A one-dimensional mixture of two Bose gases and one Fermi gas with contact repulsion

Spinless particles fill an infinite line, with ħ = 1, total density 1 and pair potentials λc δ(x − x′). We bound the ground-state energy per particle, E, at λ = 0.02, 0.1, 0.5 and 2.

Species | Density | Mass | c with A | c with B | c with C
A (boson) | 0.4 | 1 | 4 | 1 | 0
B (boson) | 0.2 | 1 | 1 | 2 | 2
C (fermion) | 0.4 | 0.5 | 0 | 2 | –

Bounds on E and e(γ) are rounded outwards (lower ones down, upper ones up). Gaps come from the printed numbers.

A Lieb–Liniger gas of density n, inverse mass μ and coupling g has the energy density μn³e(γ)/2, with γ = g/(μn). Here e rises from γ at weak coupling to π²/3, and is enclosed from its integral equation, at the unrounded γ. The lowest state of any symmetry is bosonic, so this is a lower bound for any set of species that share μ and g. Split H into such pieces, where the μ's of those that hold a species add to at most its 1/mass, and the g's of those that hold a pair to at most its λc. The pieces' energies add to a lower bound. Like fermions never meet, so their coupling counts as ∞.

λ | Piece | n | μ | g | γ | e(γ) ≥ | Energy
0.02 | AB | 0.6 | 0.34 | 0.02 | 0.0980 | 0.085633 | 0.003144
0.02 | BC | 0.6 | 0.0063 | 0.02 | 5.29 | 1.8155 | 0.001235
0.02 | A | 0.4 | 0.66 | 0.06 | 0.227 | 0.18462 | 0.003899
0.02 | C | 0.4 | 1.9937 | ∞ | ∞ | 3.2898 | 0.209884
So E ≥ 0.21816. Unused coupling: BC 0.02.
0.1 | AB | 0.6 | 0.36 | 0.1 | 0.463 | 0.34302 | 0.01334
0.1 | BC | 0.6 | 0.031 | 0.1 | 5.38 | 1.8287 | 0.00612
0.1 | A | 0.4 | 0.64 | 0.3 | 1.17 | 0.72052 | 0.01476
0.1 | C | 0.4 | 1.969 | ∞ | ∞ | 3.2898 | 0.20728
So E ≥ 0.2415. Unused coupling: BC 0.1.
0.5 | AB | 0.6 | 0.42 | 0.5 | 1.98 | 1.044 | 0.0474
0.5 | BC | 0.6 | 0.16 | 0.5 | 5.21 | 1.802 | 0.0311
0.5 | A | 0.4 | 0.58 | 1.5 | 6.47 | 1.979 | 0.0367
0.5 | C | 0.4 | 1.84 | ∞ | ∞ | 3.289 | 0.1937
So E ≥ 0.308. Unused coupling: BC 0.5.
2 | AB | 0.6 | 0.55 | 2 | 6.06 | 1.926 | 0.1144
2 | BC | 0.6 | 0.447 | 2 | 7.46 | 2.092 | 0.1010
2 | A | 0.4 | 0.45 | 6 | 33.3 | 2.929 | 0.0422
2 | C | 0.4 | 1.553 | ∞ | ∞ | 3.289 | 0.1635
So E ≥ 0.421. Unused coupling: BC 2.

From above, a group of species shares one Lieb–Liniger wavefunction, with μ averaged over its particles and g over its pairs. Groups that overlap are independent, and add the mean field λc n n′ for each two of their species. Separate domains divide the line; n is then the density inside one, and its energy is weighted by its share.

λ | Group | Domain (share) | n | μ | g | γ | e(γ) ≤ | Energy
0.02 | A | 1 (1) | 0.4 | 1 | 0.08 | 0.200 | 0.164629 | 0.0052681
0.02 | B | 1 (1) | 0.2 | 1 | 0.04 | 0.200 | 0.164629 | 0.0006585
0.02 | C | 1 (1) | 0.4 | 2 | ∞ | ∞ | 3.28987 | 0.2105517
Mean field adds 0.0048000, so E ≤ 0.22128.
0.1 | A | 1 (1) | 0.4 | 1 | 0.4 | 1.00 | 0.6393 | 0.02046
0.1 | B | 1 (1) | 0.2 | 1 | 0.2 | 1.00 | 0.6393 | 0.00256
0.1 | C | 1 (1) | 0.4 | 2 | ∞ | ∞ | 3.290 | 0.21056
Mean field adds 0.02400, so E ≤ 0.2576.
0.5 | A | 1 (1) | 0.4 | 1 | 2 | 5.00 | 1.769 | 0.0566
0.5 | B | 1 (1) | 0.2 | 1 | 1 | 5.00 | 1.769 | 0.0071
0.5 | C | 1 (1) | 0.4 | 2 | ∞ | ∞ | 3.290 | 0.2106
Mean field adds 0.1200, so E ≤ 0.395.
2 | A | 1 (0.8) | 0.5 | 1 | 8 | 16.0 | 2.609 | 0.1305
2 | C | 1 (0.8) | 0.5 | 2 | ∞ | ∞ | 3.290 | 0.3290
2 | B | 2 (0.2) | 1 | 1 | 4 | 4.00 | 1.585 | 0.1585
So E ≤ 0.618.

Method | λ = 0.02 | λ = 0.1 | λ = 0.5 | λ = 2
E ≥, pieces of one species (0.02 s per λ) | 0.21647 | 0.2335 | 0.274 | 0.308
E ≥, pieces of up to two species (0.04 s) | 0.21816 | 0.2415 | 0.308 | 0.421
E ≥, pieces of up to three species (0.04 s) | 0.21816 | 0.2415 | 0.308 | 0.421
E ≤, all independent | 0.22128 | 0.2576 | 0.395 | 0.789
E ≤, one group | 2.30291 | 2.3030 | 2.303 | 2.303
E ≤, all apart | 0.36418 | 0.5724 | 1.028 | 1.601
E ≤, best grouping | 0.22128 | 0.2576 | 0.395 | 0.618
best gap/upper bound | 1.4% | 6.3% | 22% | 32%